A moment hierarchy for spins 1 on a polyhedron of 8 triangles and 8 quadrilaterals

All 14 sites have spin s = 1. H = Σ J Sᵢ·Sⱼ over 28 bonds:
J = 1 on the path 1–2–…–13, 1–4, 1–6, 2–7, 2–9, 3–10, 4–6, 4–10, 4–14, 5–12, 6–8, 6–13, 8–10, 8–11, 8–13, 10–14, 12–14
It has 4,782,969 states and 16 site symmetries. Enclose its ground-state energy E₀.

Bounds are rounded outwards (lower ones down, upper ones up). Gaps and percentages come from the printed bounds.

Luttinger–Tisza. As a matrix, J + diag(μ) ⪰ 0 for μ = 3 on {1,3,5,7,9,11,13,14}, 4 on {2,12} and 2 on {4,6,8,10}. Then H + ½Σ μSᵢ² is a sum of squares, and E₀ ≥ −½Σ μ s(s+1) = −½(8×3×2 + 2×4×2 + 4×2×2) ≥ −40.000. With s² instead, unentangled states have ⟨H⟩ ≥ −20.000.

Or split H into solvable pieces and their symmetry images, and add up the minima. S(A) sums the spins on the sites A:
  S₂·S(1,3,7,9) ≥ −1×(4 + 1) = −5; likewise S₁₂·S(5,11,13,14)
  0.5 S₄·S(1,3,5,14) ≥ −0.5×1×(4 + 1) = −2.5; likewise S₆·S(1,5,7,13), S₈·S(7,9,11,13) and S₁₀·S(3,9,11,14)
  0.25 S(1,4,6)² ≥ 0 [8 images]
Pairs in several pieces get their full J: 2×0.5 = 1 on 1–4, 4–6 (and pairs equivalent by symmetry). Subtract the squares' s(s+1) terms, 6×2 = 12. So E₀ ≥ −2×5 − 4×2.5 − 12 = −32. Luttinger–Tisza's optimum would make S₂·S(1,3,7,9) ≈ −8.0, below its minimum.

From above, couple spins of sizes a and b to c (a ⊗ b → c), step by step. In a coupled state Sᵢ acts as gᵢS(A) (projection theorem), with g = 1 at first. Joining A to B adds the energy K times the product S(A)·S(B), where K = Σ J gᵢgⱼ over the bonds between them:
  Align S(1,5,7,13) to 4: g = 1/4.
  Align S(2,4,8,12) to 4: g = 1/4.
  Align S(3,9,11,14) to 4: g = 1/4.
  S(1,5,7,13) with S₆, 4 ⊗ 1 → 3: product (12 − 20 − 2)/2 = −5, K = 4×1×(1/4) = 1, energy −5; g scales by (20 − 5)/12 = 5/4 and −1/4.
  S(3,9,11,14) with S₁₀, 4 ⊗ 1 → 3: product (12 − 20 − 2)/2 = −5, K = 4×1×(1/4) = 1, energy −5; g scales by (20 − 5)/12 = 5/4 and −1/4.
  S(1,5,6,7,13) with S(3,9,10,11,14), 3 ⊗ 3 → 6: product (42 − 12 − 12)/2 = 9, K = 0, energy 0; g scales by 1/2 and 1/2.
  S(1,3,5,6,7,9,10,11,13,14) with S(2,4,8,12), 6 ⊗ 4 → 2: product (6 − 42 − 20)/2 = −28, K = 16×1×(5/32)×(1/4) + 4×1×(−1/8)×(1/4) = 0.5, energy −14.
So E₀ ≤ −2×5 − 14 = −24, with S = 2.

Matrix-product states of spin 2 keeping 10, 30, 100 and 300 multiplets (5 s) certify E₀ ≤ −25.124, −25.535, −25.595 and −25.597. From below, minimize ⟨H⟩ over moments that obey ⟨O†O⟩ ≥ 0 for O in a growing span of operators, and two commutator conditions that any ground state meets. Quadratics are Sᵢ·Sⱼ, Sᵢ×Sⱼ and the symmetric traceless tensors SᵢᵃSⱼᵇ (also with i = j). Gaps are relative to the best trial energy, −25.597:
  the identity and the 14 spins, which is Luttinger–Tisza with the best μ (13 moments, <0.1 s): E₀ ≥ −40.000, gap 56%
  + quadratics on the 28 bonds (129 moments, 0.1 s): E₀ ≥ −26.630, gap 4.0%
  + quadratics on 78 pairs within distance 2 (338 moments, 0.4 s): E₀ ≥ −25.956, gap 1.4%
  + quadratics on all 91 pairs (350 moments, 0.5 s): E₀ ≥ −25.859, gap 1.0%
  + ⟨[H, Sᵢ·Sⱼ×Sₖ]⟩ = 0 (350 moments, 0.3 s): E₀ ≥ −25.853, gap 1.0%
  + ⟨[O†, [H, O]]⟩ ≥ 0 (350 moments, 1 s): E₀ ≥ −25.808, gap 0.82%
  + Sᵢ(Sⱼ·Sₖ) and Sᵢ·Sⱼ×Sₖ on connected sites (2494 moments, 14 s): E₀ ≥ −25.633, gap 0.14%
So −1.8310 ≤ E₀/14 ≤ −1.8283. Entanglement gains at least −20 + 25.597 = 5.597, and the enclosure's width, 0.036, is 0.64% of that.

The quadratics gain 14.141 in reaching −25.859. That bound falls to −27.042 (8% of the gain lost) without Sᵢ·Sⱼ, falls to −31.339 (39% of the gain lost) without Sᵢ×Sⱼ and barely changes without the tensors.

Uncertified mean ⟨Sᵢ·Sⱼ⟩ in the last relaxation (trial state in brackets), for 65 of the 91 pairs:
  distance 1: −1.179 (−1.178) on 8 pairs like 1–2, −1.206 (−1.207) on 16 pairs like 1–4, 0.774 (0.783) on 4 pairs like 4–6
  distance 2: 0.889 (0.890) on 8 pairs like 1–3, 0.946 (0.947) on 4 pairs like 1–5, −0.690 (−0.698) on 16 pairs like 1–8, 0.783 (0.786) on 4 pairs like 1–9
  distance 3: 0.729 (0.738) on 4 pairs like 1–11
  distance 4: 0.792 (0.797) on 2–12
The pieces' gap of 25% arises as the trial state's unrounded correlations give S₂·S(1,3,7,9) ≈ −4.71 against −5, 0.5 S₄·S(1,3,5,14) ≈ −2.41 against −2.5 and 0.25 S(1,4,6)² ≈ 0.68 against 0.

With ⟨H⟩ at most the trial energy, quadratics and commutators certify that in any ground state ⟨Sᵢ·Sⱼ⟩, averaged over the 4 pairs like 4–6, is in [0.395, 0.837], out of [−2, 1]. Likewise 5.4 ≤ S(S+1) ≤ 8.1, so the total spin is 2.